The saturation field of the extended Hubbard model on the chain

Spin-½ electrons move on an infinite one-dimensional lattice. The bonds are j–(j+1). Each site has two bonds.

  H = Σ_bonds [−t T_ij + V n_i n_j] + Σ_sites U d_i,

with T_ij = Σ_σ (c†_iσ c_jσ + h.c.), n_i = n_i↑ + n_i↓ and d_i = n_i↑ n_i↓. Here t = 1, V = 3 and U = 4. There is n = 1 electron per site. A field adds −ω times the total Sᶻ. What is the least ω = ω_c at which the state with all spins up is a ground state?

Bounds are rounded outwards (lower ones down, upper ones up), and Lanczos's values of Δ up. Percentages come from the printed bounds.

A lower bound on ω_c. The polarized state cannot hop, and is an eigenstate of H with energy 3 per site. If one flipped spin changes H by Δ, a dilute gas of them wins for ω < −Δ. Apply S⁻_i, summed over the cells R with phase exp(ikR) at k = π. Lanczos's recursion from this state has the diagonal elements 0, 1, 4, 4, 4 and squared couplings 8, 4, 4, 4. Two vectors give Δ = 0.5 − √(0.25 + 8) ≤ −2.3722, and further ones −2.6367, −2.6634 and −2.6663.
A larger basis has every configuration, up to translation, that H reaches in a few steps from a flip within one site. With 25 of them, the lowest Δ is about 0.000 at k = 0, −0.400 at π/6, −1.072 at π/3, −1.712 at π/2, −2.224 at 2π/3, −2.553 at 5π/6 and −2.667 at π. At k = π the proved bounds are:
steps | configurations | ω_c is at least
1 | 3 | 2.3722
2 | 5 | 2.6367
3 | 7 | 2.6634
4 | 9 | 2.6663
6 | 13 | 2.6666
Going on to 25 configurations adds nothing at this precision.
The flip can also fall apart. A hole at k = π changes H by at most −8.0000, and a distant down electron at k = 0 by at most 8.0000, which together prove nothing.

An upper bound. Spread the terms of one cell of H − ωSᶻ − μ Σ n_i over equivalent places in a cluster operator h. The whole is then a positive sum of symmetric copies of h, so if all spins up is lowest in each, it is an exact ground state. The table has the least ω for which this was proved, with each type of term's total shared equally and with the shares optimized.
row | sites | bonds | equal weights | optimized | excess over 2.6666 | seconds
(a) | 0 1 | 1 | 5.124 | 5.124 | 92% | <0.1
(b) | 0 1 2 | 2 | 6.439 | 3.380 | 27% | 0.1
(c) | 0 1 2 3 | 3 | 5.383 | 3.106 | 16% | 0.1
(d) | 0 1 2 3 4 | 4 | 4.791 | 2.931 | 9.9% | 0.3
(e) | 0 1 2 3 4 5 | 5 | 4.447 | 2.877 | 7.9% | 1
(f) | 0 1 2 3 4 5 6 | 6 | 4.225 | 2.834 | 6.3% | 3

Row (a), with sites numbered from 1 as listed, has bonds 12. At ω = 5.13 and μ = 5.44, take
  h = −T_12 + 4(d_1 + d_2)/2 + 3 n_1 n_2 − 5.44(n_1 + n_2)/2 − 5.13(Sᶻ_1 + Sᶻ_2)/2.
All spins up has −5.005. With Sᶻ lower by ½, 1, 3/2, … the lowest levels exceed that by about 0.003, 0.003, 2.57, 5.13. So ω_c ≤ 5.13. The table's 5.124 has a separate certificate, not shown, with less rounded coefficients.

Row (b) has bonds 12 23. At ω = 3.38 and μ = 8, take
  h = −(T_12 + T_23)/2 + 0.524(d_1 + d_3)/2 + 3.476 d_2 + 3(n_1 n_2 + n_2 n_3)/2 − 3.262(n_1 + n_3)/2 − 4.738 n_2 − 1.713(Sᶻ_1 + Sᶻ_3)/2 − 1.667 Sᶻ_2.
All spins up has −6.69. The levels exceed that by about 0.34, 0.00003, 0.00006, 0.82, 2.76, 3.38. So ω_c ≤ 3.38.

Row (d) has bonds 12 23 34 45. At ω = 2.94 and μ = 8, take
  h = −0.348(T_12 + T_45)/2 − 0.652(T_23 + T_34)/2 + 0.304(d_1 + d_5)/2 + 2.189(d_2 + d_4)/2 + 1.507 d_3 + 0.84(n_1 n_2 + n_4 n_5)/2 + 2.16(n_2 n_3 + n_3 n_4)/2 − 0.992(n_1 + n_5)/2 − 4.095(n_2 + n_4)/2 − 2.913 n_3 − 0.578(Sᶻ_1 + Sᶻ_5)/2 − 1.451(Sᶻ_2 + Sᶻ_4)/2 − 0.911 Sᶻ_3.
All spins up has −6.47. The levels exceed that by about 0.16, 0.002, 0.09, 0.004, 0.004, 0.34, 0.92, 1.34, 2.64, 2.94. So ω_c ≤ 2.94. The table's 2.931 has a separate certificate.

Row (e) has bonds 12 23 34 45 56. At ω = 2.88 and μ = 7.957, take
  h = −0.242(T_12 + T_56)/2 − 0.44(T_23 + T_45)/2 − 0.318 T_34 + 0.065(d_1 + d_6)/2 + 1.479(d_2 + d_5)/2 + 2.456(d_3 + d_4)/2 + 0.366(n_1 n_2 + n_5 n_6)/2 + 1.745(n_2 n_3 + n_4 n_5)/2 + 0.889 n_3 n_4 − 0.384(n_1 + n_6)/2 − 2.836(n_2 + n_5)/2 − 4.737(n_3 + n_4)/2 − 0.418(Sᶻ_1 + Sᶻ_6)/2 − 1.001(Sᶻ_2 + Sᶻ_5)/2 − 1.461(Sᶻ_3 + Sᶻ_4)/2.
All spins up has −6.397. The levels exceed that by about 0.08, 0.0009, 0.06, 0.002, 0.007, 0.002, 0.26, 0.50, 1.17, 1.52, 2.63, 2.88. So ω_c ≤ 2.88. The table's 2.877 has a separate certificate.

Row (f) is best, and equal weights reach only 4.225. Result: 2.6666 ≤ ω_c ≤ 2.834. So no larger complex can lie more than 0.1674 per flip below the best of the trial states. The upper bound comes from row (f), by a separate certificate that is not shown.